An electron in a spherical shell with a metal core and a Neumann wall: local-energy bounds

In effective atomic units, H = −½∇² − 1/(r² − 4) acts in the 3D continuum region 2 < r < 6, with ψ = 0 at r = 2 and ∂ψ/∂r = 0 at r = 6. The potential is the attraction to the electron's image in a grounded metal core. Bound E, the lowest level with ℓ = 0, from both sides. Levels are counted within that sector.

Bounds are rounded outwards (lower ones down, upper ones up). Gaps come from the printed numbers.

Put r = 2 + 4x and write the radial function as f(x)/r. On 0 < x < 1,
  Hf = [−(x + x²)f″ − 2f]/(32x + 32x²).
The boundary conditions are f(0) = 0 and f′(1) = (2/3)f(1). If f > 0 inside, E lies between the extremes of the local energy e = Hf/f (Barta). For e to stay finite, f needs f″(0) = −2f′(0).

For f = a₀ + a₁x + a₂x² + a₃x³ that means a₀ = 0, a₁ + a₂ = 0 and 2a₀ − a₁ − 4a₂ − 7a₃ = 0, so f = 7x − 7x² + 3x³ = x(7 − 7x + 3x²). Then e = (5 − 12x)/(112 − 64x² + 48x³), which is least at x = 1 and greatest at x = 0, so −7/96 ≤ E ≤ 5/112.

Degree 4 allows:
  f = x(6 − 6x + 4x² − x³) = 6x − 6x² + 4x³ − x⁴,
  f′ = 6 − 12x + 12x² − 4x³,
  f″ = −12 + 24x − 12x²,
  (32x + 32x²)·Hf = −20x³ + 14x⁴,
  e = (−10x + 7x²)/(96 − 32x² + 48x³ − 16x⁴).
Expand both polynomials in x^j(1 − x)^(4 − j):
j | numerator | denominator | ratio
0 | 0 | 96 | 0.0000
1 | −10 | 384 | −0.0260
2 | −23 | 544 | −0.0423
3 | −16 | 368 | −0.0435
4 | −3 | 96 | −0.0313
The denominators are positive, so f has no other zero and e is a weighted mean of the ratios. Rows 3 and 0 prove −0.0435 ≤ E ≤ 0.0000.

Degree 7 does better:
  f = x(35 − 35x + 30x² − 20x³ + 12x⁴ − 5x⁵ + x⁶) = 35x − 35x² + 30x³ − 20x⁴ + 12x⁵ − 5x⁶ + x⁷,
  f′ = 35 − 70x + 90x² − 80x³ + 60x⁴ − 30x⁵ + 7x⁶,
  f″ = −70 + 180x − 240x² + 240x³ − 150x⁴ + 42x⁵,
  (32x + 32x²)·Hf = −40x² + 40x⁴ − 114x⁵ + 118x⁶ − 44x⁷,
  e = (−20 + 20x² − 57x³ + 59x⁴ − 22x⁵)/(560 − 80x² + 160x³ − 128x⁴ + 112x⁵ − 64x⁶ + 16x⁷).
Expand both polynomials in x^j(1 − x)^(7 − j):
j | numerator | denominator | ratio
0 | −20 | 560 | −0.03571
1 | −140 | 3920 | −0.03571
2 | −400 | 11680 | −0.03425
3 | −657 | 19360 | −0.03394
4 | −669 | 19312 | −0.03464
5 | −407 | 11648 | −0.03494
6 | −135 | 3936 | −0.03430
7 | −20 | 576 | −0.03472
Rows 0 and 3, rounded outwards, prove −0.03572 ≤ E ≤ −0.03393. Subdivision sharpens that to −0.03572 ≤ E ≤ −0.03448, with e least at x = 0.

The next level in the sector is Δ ≈ 0.547 higher. Polynomials fitted to flatten e about a numerical solution's energy, checked exactly, give:
degree | lower | upper | gap/Δ | seconds
5 | −0.0374 | −0.0315 | 0.011 | 0.007
7 | −0.03469 | −0.03450 | 3.5e-4 | 0.009
9 | −0.0346039 | −0.0345982 | 1.0e-5 | 0.01
11 | −0.03460119 | −0.03460101 | 3.3e-7 | 0.02

At E ≈ −0.03460 the eigenfunction's series begins x − x² + 0.851x³ − 0.567x⁴ + 0.389x⁵, and f/35 begins x − x² + 0.857x³ − 0.571x⁴ + 0.343x⁵. The printed f of degree 7 has ⟨r⟩ ≈ 4.811, against 4.811 for the eigenfunction (both uncertified). Its bounds are 0.0023 Δ apart, while its mean energy is only 1.5e-8 Δ above E (from unrounded values).

The sector's lowest level of H + gr² is concave in g, with slope ⟨r²⟩. Local-energy bounds put it above −0.0322140 at g = 0.0001, above −0.0369905 at g = −0.0001 and below −0.0346010 at g = 0. The two chords give 23.870 ≤ ⟨r²⟩ ≤ 23.895.